Partition function of an Ising ferromagnet on a random cubic graph

Spins σ = ±1 on sites a to j have H = −ΣJσσ′ over 15 bonds.
J = 1: ad, bj, cg, cj, dh, fi, gj
J = 2: af, bc, bh, de, ef, eh
J = 3: ai, gi
Bound ln Z at kT = 3.

Bounds are rounded outwards (lower ones down, upper ones up), and the gaps between them come from the printed numbers.

As a trial state, keep only the tree af, ai, bc, bh, bj, de, ef, eh, gi. Correlations multiply along it, with t₁ = tanh(1/3) = 0.3215, t₂ = tanh(2/3) = 0.5828 and t₃ = tanh(1) = 0.7616, so the other bonds' J⟨σσ⟩ are: ad via fe, t₂³; cg via bhefai, t₂⁵t₃²; cj via b, t₁t₂; dh via e, t₂²; fi via a, t₂t₃; gj via iafehb, t₁t₂⁴t₃². Gibbs–Bogoliubov adds (t₁t₂ + t₂² + t₂t₃ + t₂³ + t₁t₂⁴t₃² + t₂⁵t₃²)/T to 10 ln 2 + 6 ln cosh(2/3) + 2 ln cosh(1) + ln cosh(1/3), so ln Z ≥ 9.508. Retuning the tree's correlations gives 9.717, with af moving most, to 0.87.

If a random tree contains each bond with probability ρ, then H is the mean of tree models with couplings J/ρ, and convexity bounds ln Z from above. With the two trees
ai, bc, bh, cj, de, dh, fi, gi, gj
ad, af, ai, bc, bj, cg, ef, eh, gi
equally likely, ln Z ≤ 10 ln 2 + (9/2) ln cosh(2/3) + (5/2) ln cosh(4/3) + 2 ln cosh(1) ≤ 10.502. Weighting all spanning trees by Π|J| makes ρ = |J| times the effective resistance: it runs from about 0.38 on fi to about 0.87 on gi. The unrounded values give 10.427.

Any n sites can hold Σρ ≤ n − 1, and within that limit the best ρ evens out |J|/ρ. Taking the densest part each time, and then contracting it, gives the bonds among a, f, g, i, with Σ|J| = 9 for three tree bonds; then the rest, with Σ|J| = 16 for six tree bonds. So ln Z ≤ 10 ln 2 + 3 ln cosh(1) + 6 ln cosh(8/9) ≤ 10.345, whatever the signs.

Splitting Z by the relative signs of some spins merges them into one, which feels the sum of their fields. Each line bounds one branch's ln Z with its own best ρ, after any constant ΣJσσ′/T among the merged spins.
d = f: field 3a + 4e + h + i; 9 ln 2 + ln cosh(4/3) + 2 ln cosh(7/6) + 2 ln cosh(1) + 3 ln cosh(8/9) ≤ 10.002
d = −f: field −a + h − i; 9 ln 2 + 2 ln cosh(1) + 5 ln cosh(11/15) + ln cosh(2/3) ≤ 8.553
d = f = a: field 4e + h + 4i; 1 + 8 ln 2 + 2 ln cosh(4/3) + 2 ln cosh(1) + 3 ln cosh(8/9) ≤ 9.8832
d = f = −a: field 4e + h − 2i; −1 + 8 ln 2 + ln cosh(4/3) + 2 ln cosh(1) + 4 ln cosh(5/6) ≤ 7.3729
d = −f = a: field h + 2i; −1/3 + 8 ln 2 + ln cosh(1) + 5 ln cosh(11/15) + ln cosh(2/3) ≤ 7.0920
d = −f = −a: field h − 4i; 1/3 + 8 ln 2 + ln cosh(4/3) + ln cosh(1) + 4 ln cosh(3/4) + ln cosh(2/3) ≤ 8.2602
d = f = a = e: field 3h + 4i; 7/3 + 7 ln 2 + ln cosh(4/3) + 2 ln cosh(1) + 3 ln cosh(8/9) ≤ 9.816
d = f = a = −e: field −h + 4i; −1/3 + 7 ln 2 + ln cosh(4/3) + ln cosh(1) + 4 ln cosh(3/4) ≤ 6.693
d = f = −a = e: field 3h − 2i; 1/3 + 7 ln 2 + 2 ln cosh(1) + 4 ln cosh(5/6) ≤ 7.306
d = f = −a = −e: field −h − 2i; −7/3 + 7 ln 2 + ln cosh(1) + 5 ln cosh(11/15) ≤ 4.192
d = −f = a = e: field 3h + 2i; −1/3 + 7 ln 2 + 2 ln cosh(1) + 4 ln cosh(5/6) ≤ 6.640
d = −f = a = −e: field −h + 2i; −1/3 + 7 ln 2 + ln cosh(1) + 5 ln cosh(11/15) ≤ 6.192
d = −f = −a = e: field 3h − 4i; 1/3 + 7 ln 2 + ln cosh(4/3) + 2 ln cosh(1) + 3 ln cosh(8/9) ≤ 7.816
d = −f = −a = −e: field −h − 4i; 1/3 + 7 ln 2 + ln cosh(4/3) + ln cosh(1) + 4 ln cosh(3/4) ≤ 7.360
The table sums Z over these branches and those of further splits, giving each its own retuned tree for the lower bound. The spins are picked greedily for the upper bound, in an untimed search. Gaps are relative to ln Z − 10 ln 2, which by enumeration is 2.987.
spins merged | ln Z ≥ | ln Z ≤ | gap | time
df | 9.776 | 10.213 | 15% | 0.1 s
dfa | 9.794 | 10.176 | 13% | 0.2 s
dfae | 9.800 | 10.166 | 12% | 0.3 s
dfaeg | 9.835 | 10.167 | 11% | 0.4 s
dfaegb | 9.911 | 9.948 | 1.2% | 0.4 s
dfaegbc | 9.918 | 9.919 | 0.033% | 0.1 s

Of four rings of 3 bonds, none is frustrated; of two rings of 4 bonds, none is frustrated. Enumeration gives the levels −25 (×2), −19 (×2), −17 (×6), −15 (×20), … and ln Z = 9.918. Bethe's choice ρ = 1 gives 9.426, which the bounds already show to be too low. At other temperatures, without branching, ln Z is bounded as follows.
T | tree ≥ | exact | reweighted ≤
12 | 7.08 | 7.11 | 7.18
6 | 7.58 | 7.66 | 7.87
3/2 | 17.39 | 17.41 | 17.59
3/4 | 34.02 | 34.03 | 34.04